Four pairs in 8 levels of a Dirac cone, with a separable coupling

A grain has 8 twofold levels at ε₁, …, ε₈ = 0, 0.5, 1.2, 2.2, 4.8, 5.8, 6.5, 7. With b_i† creating a pair in level i and n_i = b_i†b_i = 0 or 1, H = Σ 2ε_i n_i − Σ G_ij b_i†b_j, where G_ij = 1.2·ij/64. Bound the lowest energy E of 8 electrons that are all paired (70 states).

Bounds are rounded outwards (lower ones down, upper ones up). Gaps come from the printed numbers.

The best single filling of four levels gives E ≤ 7.8 − 0.5625 = 7.2375. Second-order perturbation theory lowers that by 0.6²/8.7 + 0.525²/7.98 + 0.45²/6.825 + 0.375²/5.03 + … (16 terms) ≈ 0.221, to 7.017, which the bounds below show to be over E. ⟨H⟩ is linear in the positive matrix P_ij = ⟨b_i†b_j⟩ of trace 4, and a single pair's energies are ≥ −0.04, 0.86, 2.12, 3.99, …, so E ≥ 4·(−0.04) = −0.16. Yang's cap of 4·5/8 = 5/2 on P's eigenvalues gives E ≥ (5/2)·(−0.04) + (3/2)·0.86 ≥ 1.19.

Projected BCS gives E ≤ 6.9125 and diagonalization gives E ≤ 6.9103, a gain of 0.3272 on the single filling, and gaps are shares of that. Minimizing ⟨H⟩ under more and more conditions that every state obeys (⪰ 0 marks a Gram matrix) gives lower bounds:
(1) P ⪰ 0, ⟨n_i⟩ ≤ 1 and Σ⟨n_i⟩ = 4 (36 moments, 20 ms): E ≥ 4.8777, gap 621%. This optimum has |P(1,2)| = 1.00, above √((1 − ⟨n₁⟩)(1 − ⟨n₂⟩)) = √((1 − 1.00)(1 − 1.00)), which (2) forbids.
(2) Holes, ⟨b_i b_j†⟩ ⪰ 0 (36 moments, 20 ms): E ≥ 6.9031, gap 2.2%.
(3) Positive density matrices for all 28 sets of two levels (64 moments, 90 ms): E ≥ 6.9031, no gain to these digits.
(4) ⟨n_i n_j⟩ ⪰ 0 and Σ_j ⟨n_i n_j⟩ = 4⟨n_i⟩ (64 moments, 90 ms): E ≥ 6.9069, gap 1.0%.
(5) The 16 matrices ⟨m b_i†b_j + (1 − m) b_j b_i†⟩ ⪰ 0, with m = n_k or 1 − n_k and i, j ≠ k (64 moments, 0.1 s): E ≥ 6.9069, no gain to these digits.
(6) Both halves of (5) separately, with Σ_(k≠i,j) ⟨n_k b_i†b_j⟩ = 3 P_ij for i ≠ j (232 moments, 0.2 s): E ≥ 6.9080, gap 0.70%.
At (5), dropping (2) gives 6.9048, (3) gives 6.9031 and (4) gives 6.9031.

Some of the moments at some of these optima (uncertified), beside the trial states':
optimum | (1) | (2) | (4) | (6) | projected BCS | diagonalization
⟨n₁⟩ | 1.00 | 1.00 | 1.00 | 1.00 | 1.00 | 1.00
⟨n₂⟩ | 1.00 | 0.99 | 1.00 | 1.00 | 1.00 | 1.00
⟨n₃⟩ | 1.00 | 0.98 | 0.99 | 0.99 | 0.99 | 0.99
⟨n₄⟩ | 0.83 | 0.96 | 0.96 | 0.96 | 0.96 | 0.96
⟨n₅⟩ | 0.05 | 0.02 | 0.02 | 0.02 | 0.02 | 0.02
⟨n₆⟩ | 0.04 | 0.02 | 0.01 | 0.01 | 0.01 | 0.01
⟨n₇⟩ | 0.04 | 0.01 | 0.01 | 0.01 | 0.01 | 0.01
⟨n₈⟩ | 0.04 | 0.02 | 0.02 | 0.02 | 0.01 | 0.01
P(4,1) | 0.91 | 0.01 | 0.01 | 0.01 | 0.01 | 0.01
P(4,3) | 0.91 | 0.03 | 0.02 | 0.02 | 0.02 | 0.02
P(4,5) | 0.20 | 0.11 | 0.12 | 0.11 | 0.11 | 0.11
P(4,6) | 0.18 | 0.10 | 0.10 | 0.10 | 0.10 | 0.10
P(4,8) | 0.19 | 0.10 | 0.10 | 0.10 | 0.10 | 0.10
P's top eigenvalue | 4.00 | 1.07 | 1.07 | 1.07 | 1.06 | 1.06

So E is 6.9080 to 6.9103, with the lower bound from step (6), whose own certificate isn't printed. Other sectors are bounded by separate runs of step (6) and of the trial states. With levels 4 and 5 blocked by single electrons (energy 2.2 + 4.8) and three pairs in the rest, the total is 10.0498 to 10.0500. Breaking that pair changes the energy by 3.1395 to 3.1420, against 2.6 without interaction. With levels 3 and 5 blocked by single electrons (energy 1.2 + 4.8) and three pairs in the rest, the total is 10.8409 to 10.8411. Breaking that pair changes the energy by 3.9306 to 3.9331, against 3.6 without interaction.